Chiral 6-state clock chain, with J₁, J₂, D₁ and D₂

An infinite chain has angles φ that are multiples of 60°. The energy is the sum over i of w = J₁·2cos(φᵢ − φᵢ₋₁) + J₂·2cos(φᵢ − φᵢ₋₂) + D₁·2cos(φᵢ − φᵢ₋₁ − 60°) + D₂·2cos(φᵢ − φᵢ₋₂ − 60°). Bound the least energy per site, E₀, over all sequences, for (J₁, J₂, D₁, D₂) = (−1, −4, 2, −2), (1, 2, 1, 6) and (5, 1, 2, 1).

Only the turns φᵢ − φᵢ₋₁ matter. Write each as a digit, in units of 60°. A sequence is a walk v → v′ on 6 states, the last symbol, and w(x) is the cost of appending x. For any function u, u(v′) − u(v) telescopes, so E₀ ≥ min [w + u(v′) − u(v)] over all steps. Any cycle's mean cost is an upper bound, and the best u reaches the minimum mean cycle.

For (−1, −4, 2, −2), no step is cheaper than appending 5 to 1, so E₀ ≥ −1 − 8 − 2 − 2 = −13. Howard's policy iteration chooses one step p from each state, at first the cheapest. It keeps the best cycle, reroutes the states that miss it, and solves u(v) = w − (cycle mean) + u(v′) along p. The next round takes the steps of least w + u(v′). The table gives each round's p, after rerouting, and its u.

v | w(0) | w(1) | w(2) | w(3) | w(4) | w(5) | p₁ | u₁
0 | −10 | −5 | 5 | 10 | 5 | −5 | 0 | 0
1 | −8 | 5 | 13 | 8 | −5 | −13 | 0 | 2
2 | 2 | 13 | 11 | −2 | −13 | −11 | 5 | 4
3 | 10 | 11 | 1 | −10 | −11 | −1 | 4 | 6
4 | 8 | 1 | −7 | −8 | −1 | 7 | 2 | 7
5 | −2 | −7 | −5 | 2 | 7 | 5 | 1 | 5

Round 1: repeating (0) gives E₀ ≤ −10. Take u = u₁. Then no excess Δ = w + u(v′) − u(v) + 10 is negative:

v | u | Δ(0) | Δ(1) | Δ(2) | Δ(3) | Δ(4) | Δ(5)
0 | 0 | 0 | 7 | 19 | 26 | 22 | 10
1 | 2 | 0 | 15 | 25 | 22 | 10 | 0
2 | 4 | 8 | 21 | 21 | 10 | 0 | 0
3 | 6 | 14 | 17 | 9 | 0 | 0 | 8
4 | 7 | 11 | 6 | 0 | 1 | 9 | 15
5 | 5 | 3 | 0 | 4 | 13 | 19 | 15

Δ vanishes along 0 → 0, which repeats (0), so E₀ = 2J₁ + 2J₂ + D₁ + D₂ = −10. The only other such cycles, (3), (15) and (24), share no state with it or each other, so there is no residual entropy. Now vary D₁ alone. As E₀ is concave, certificates at the crossings and limits (not shown) prove the whole table.

a ground state | E₀ | range
(1) | 1 + 2D₁ | D₁ ≤ −21
(01) | (3D₁ − 19)/2 | −21 ≤ D₁ ≤ −5
(0) | D₁ − 12 | −5 ≤ D₁ ≤ 2
(3) | −8 − D₁ | 2 ≤ D₁ ≤ 3
(34) | (−13 − 3D₁)/2 | 3 ≤ D₁ ≤ 19
(4) | 3 − 2D₁ | D₁ ≥ 19

For (1, 2, 1, 6), no step is cheaper than appending 4 to 0, so E₀ ≥ −1 − 2 − 2 − 12 = −17.

v | w(0) | w(1) | w(2) | w(3) | w(4) | w(5) | p₁ | u₁
0 | 13 | 17 | 4 | −13 | −17 | −4 | 4 | 0
1 | 17 | 7 | −10 | −17 | −7 | 10 | 3 | 4
2 | 7 | −7 | −14 | −7 | 7 | 14 | 1 | 11
3 | −7 | −11 | −4 | 7 | 11 | 4 | 0 | 7
4 | −11 | −1 | 10 | 11 | 1 | −10 | 0 | 3
5 | −1 | 13 | 14 | 1 | −13 | −14 | 4 | 4

Round 1: repeating (40) gives E₀ ≤ −14. Take u = u₁. Then no excess Δ = w + u(v′) − u(v) + 14 is negative:

v | u | Δ(0) | Δ(1) | Δ(2) | Δ(3) | Δ(4) | Δ(5)
0 | 0 | 27 | 35 | 29 | 8 | 0 | 14
1 | 4 | 27 | 21 | 11 | 0 | 6 | 24
2 | 11 | 10 | 0 | 0 | 3 | 13 | 21
3 | 7 | 0 | 0 | 14 | 21 | 21 | 15
4 | 3 | 0 | 14 | 32 | 29 | 15 | 5
5 | 4 | 9 | 27 | 35 | 18 | 0 | 0

Δ vanishes along 2 → 2, which repeats (2), so E₀ = D₁ − J₁ − J₂ − 2D₂ = −14. The only other such cycles, (5), (04) and (13), share no state with it or each other, so there is no residual entropy. Now vary D₁ alone.

a ground state | E₀ | range
(1) | 5 + 2D₁ | D₁ ≤ −30
(12) | (3D₁ − 20)/2 | −30 ≤ D₁ ≤ −10
(2) | D₁ − 15 | −10 ≤ D₁ ≤ 1
(5) | −13 − D₁ | 1 ≤ D₁ ≤ 6
(45) | (−20 − 3D₁)/2 | 6 ≤ D₁ ≤ 26
(4) | 3 − 2D₁ | D₁ ≥ 26

For (5, 1, 2, 1), no step is cheaper than appending 3 to 0, so E₀ ≥ −10 − 2 − 2 − 1 = −15.

v | w(0) | w(1) | w(2) | w(3) | w(4) | w(5) | p₁ | u₁
0 | 15 | 12 | −3 | −15 | −12 | 3 | 3 | −6
1 | 15 | 9 | −6 | −15 | −9 | 6 | 3 | −6
2 | 12 | 6 | −6 | −12 | −6 | 6 | 3 | −3
3 | 9 | 6 | −3 | −9 | −6 | 3 | 3 | 0
4 | 9 | 9 | 0 | −9 | −9 | 0 | 3 | 0
5 | 12 | 12 | 0 | −12 | −12 | 0 | 3 | −3

Round 1: repeating (3) gives E₀ ≤ −9. Take u = u₁. Then no excess Δ = w + u(v′) − u(v) + 9 is negative:

v | u | Δ(0) | Δ(1) | Δ(2) | Δ(3) | Δ(4) | Δ(5)
0 | −6 | 24 | 21 | 9 | 0 | 3 | 15
1 | −6 | 24 | 18 | 6 | 0 | 6 | 18
2 | −3 | 18 | 12 | 3 | 0 | 6 | 15
3 | 0 | 12 | 9 | 3 | 0 | 3 | 9
4 | 0 | 12 | 12 | 6 | 0 | 0 | 6
5 | −3 | 18 | 18 | 9 | 0 | 0 | 9

Δ vanishes along 3 → 3, which repeats (3), so E₀ = 2J₂ + D₂ − 2J₁ − D₁ = −9. The only other such cycle, (4), shares no state with it, so there is no residual entropy. Now vary D₁ alone.

a ground state | E₀ | range
(1) | 5 + 2D₁ | D₁ ≤ −16
(12) | (3D₁ − 6)/2 | −16 ≤ D₁ ≤ −10
(2) | D₁ − 8 | −10 ≤ D₁ ≤ 1/2
(3) | −7 − D₁ | 1/2 ≤ D₁ ≤ 2
(4) | −5 − 2D₁ | D₁ ≥ 2